Ground-state bootstrap of a soft mode with two components

On the whole of ℝ², with ħ = 1, H = ½(p_x² + p_y²) + V and
  V = 0.25(x² + y²) − 0.1(x² + y²)² − 0.25x²y² + 0.25(x² + y²)³ + 0.5x².
Bound the ground energy E₀ on both sides.

Bounds, including derived ones, are rounded outwards (lower ones down, upper ones up). Widths, growth factors and percentages come from the printed numbers, and keep two significant digits.

Expanded, V = 0.25x⁶ + 0.75x⁴y² + 0.75x²y⁴ + 0.25y⁶ − 0.1x⁴ − 0.45x²y² − 0.1y⁴ + 0.75x² + 0.25y². The ground state is invariant under y → −y and x → −x. The partial derivatives of V are
  V_x = 1.5x⁵ + 3x³y² + 1.5xy⁴ − 0.4x³ − 0.9xy² + 1.5x
  V_y = 1.5x⁴y + 3x²y³ + 1.5y⁵ − 0.9x²y − 0.4y³ + 0.5y
Stationarity, ⟨[H, O]⟩ = 0, gives
  O = xp_x: ⟨p_x²⟩ = 1.5⟨x⁶⟩ + 3⟨x⁴y²⟩ + 1.5⟨x²y⁴⟩ − 0.4⟨x⁴⟩ − 0.9⟨x²y²⟩ + 1.5⟨x²⟩
  O = yp_y: ⟨p_y²⟩ = 1.5⟨x⁴y²⟩ + 3⟨x²y⁴⟩ + 1.5⟨y⁶⟩ − 0.9⟨x²y²⟩ − 0.4⟨y⁴⟩ + 0.5⟨y²⟩
So E₀ = ⟨ε⟩, with ε = x⁶ + 3x⁴y² + 3x²y⁴ + y⁶ − 0.3x⁴ − 1.35x²y² − 0.3y⁴ + 1.5x² + 0.5y².

Every state has ⟨O†O⟩ ≥ 0, and the ground state also has ⟨O†[H, O]⟩ ≥ 0, as O cannot lower its energy. For O = ∂_x + W, with a polynomial W, these are ⟨P⟩ ≥ 0 and ⟨N⟩ ≥ 0, where
  P = xV_x + W² − W_x, N = ½V_xx − 2WV_x + 0.5|∇W|², and likewise in the other variables.

From below:
  O = ∂_x + 1.4x + 0.3x³ + 0.2xy²: P₁ = 1.59x⁶ + 3.12x⁴y² + 1.54x²y⁴ + 0.44x⁴ − 0.34x²y² + 2.56x² − 0.2y² − 1.4
  O = ∂_y + 1.1y + 0.3x²y + 0.4y³: P₂ = 1.59x⁴y² + 3.24x²y⁴ + 1.66y⁶ − 0.24x²y² + 0.48y⁴ − 0.3x² + 0.51y² − 1.1
  ε − 0.506P₁ − 0.482P₂ = 0.19546x⁶ + 0.6549x⁴y² + 0.65908x²y⁴ + 0.19988y⁶ − 0.52264x⁴ − 1.06228x²y² − 0.53136y⁴ + 0.34924x² + 0.35538y² + 1.2386
This equals 1.236 + Σ vᵀGv, where the positive pivots of G's Gaussian elimination show that it is a sum of squares:
  v = (x², 1), G = [0.00056, −0.00048; −0.00048, 0.0026], pivots ≈ 5.6×10⁻⁴, 0.0022
  v = (xy², x³, x), G = [0.26208, 0.19705, −0.26394; 0.19705, 0.19546, −0.2616; −0.26394, −0.2616, 0.3502], pivots ≈ 0.26, 0.047, 7.9×10⁻⁵
  v = (y³, x²y, y), G = [0.19988, 0.1985, −0.26568; 0.1985, 0.2608, −0.2672; −0.26568, −0.2672, 0.35538], pivots ≈ 0.20, 0.064, 0.0021
Hence E₀ ≥ 1.236.

From above:
  O = ∂_x + 2.3x: N₃ = −6.9x⁶ − 13.8x⁴y² − 6.9x²y⁴ + 5.59x⁴ + 8.64x²y² + 0.75y⁴ − 7.5x² − 0.45y² + 3.395
  O = ∂_y + 2.4y: N₄ = −7.2x⁴y² − 14.4x²y⁴ − 7.2y⁶ + 0.75x⁴ + 8.82x²y² + 5.67y⁴ − 0.45x² − 3y² + 3.13
  −ε − 0.25N₃ − 0.23N₄ = 0.725x⁶ + 2.106x⁴y² + 2.037x²y⁴ + 0.656y⁶ − 1.27x⁴ − 2.8386x²y² − 1.1916y⁴ + 0.4785x² + 0.3025y² − 1.56865
This equals −1.86 + Σ vᵀGv:
  v = (y², x², 1), G = [0.2384, 0.1947, −0.25125; 0.1947, 0.282, −0.24625; −0.25125, −0.24625, 0.29135], pivots ≈ 0.24, 0.12, 0.013
  v = (xy², x³, x), G = [0.863, 0.673, −0.9; 0.673, 0.725, −0.776; −0.9, −0.776, 0.971], pivots ≈ 0.86, 0.20, 0.0049
  v = (y³, x²y, y), G = [0.656, 0.587, −0.715; 0.587, 0.76, −0.714; −0.715, −0.714, 0.805], pivots ≈ 0.66, 0.23, 0.0022
Hence E₀ ≤ 1.86.

Give weight 1 to x and y and weight 3 to each momentum. Both conditions, for all O up to a total weight, and stationarity, for products of two such O, form a semidefinite program in the moments. Its least and greatest ⟨H⟩ bound E₀, and its duals are checked exactly. The width between the bounds is relative to the zero-point energy, E₀ − min V ≈ 1.31.

constraints | free moments | lower | upper | width | seconds
⟨V⟩ with position moments only | 9 | −0.0001 | none | — | 0.02
weight 3, without ⟨O†[H, O]⟩ ≥ 0 | 9 | 1.248 | none | — | 0.03
weight 3 (12 operators) | 12 | 1.248 | 1.64 | 0.30 | 0.07
weight 4 (21 operators) | 21 | 1.290 | 1.329 | 0.030 | 0.1
weight 5 (33 operators) | 31 | 1.30970 | 1.3122 | 0.0019 | 0.2
weight 6 (51 operators) | 42 | 1.310442 | 1.310544 | 7.8×10⁻⁵ | 0.4
weight 7 (75 operators) | 57 | 1.31047480 | 1.31047492 | 9.2×10⁻⁸ | 1

Trial states give E₀ ≤ 1.3177 (Hartree product) and E₀ ≤ 1.31047485 (44 oscillator states a variable). The bootstrap's upper bound passes the first at weight 5.

With constraints left out at weight 5, each bound's distance from the opposite end of the best interval, [1.31047480, 1.31047485], grows by the factor in brackets:

restriction | lower | upper
no O above weight 3 mixes variables | 1.290 (×26) | 1.401 (×52)
⟨O†O⟩ only without momenta | 0.87 (×570) | 1.43 (×69)
⟨O†[H, O]⟩ ≥ 0 only to weight 4, stationarity kept | 1.30969 (×1.0) | 1.323 (×7.3)
⟨O†O⟩ only to weight 4 | 1.292 (×24) | 1.328 (×10)
no O of weight 5 acts on x | 1.298 (×16) | 1.325 (×8.4)

The same constraints bound other means. The further columns are uncertified.

mean of | certified at weight 5 | a loose optimum at weight 3, without ⟨O†[H, O]⟩ ≥ 0 | Hartree product state
x² | [0.2789, 0.2803] | 0.29 | 0.28
y² | [0.3227, 0.3249] | 0.33 | 0.32
x²y² | [0.08241, 0.08318] | 0.097 | 0.088
x⁴ | [0.2141, 0.2155] | 0.25 | 0.21
p_x² | [0.9137, 0.9161] | 0.87 | 0.92

O = y − 0.06x²y − 0.08y³ has zero mean, ⟨O[H, O]⟩ ≤ 0.416 and ⟨O²⟩ ≥ 0.2715, so E₁ − E₀ ≤ 1.533 (diagonalization gives 1.528). A Gaussian with variances 0.26 and 0.29 gives E₀ ≤ 1.3506, above the best upper bound by 3.1% of the zero-point energy. The harmonic approximation min V + ½Σω, with min V ≈ 0 and ω ≈ 0.71, 1.22, gives 0.965, which is provably too low.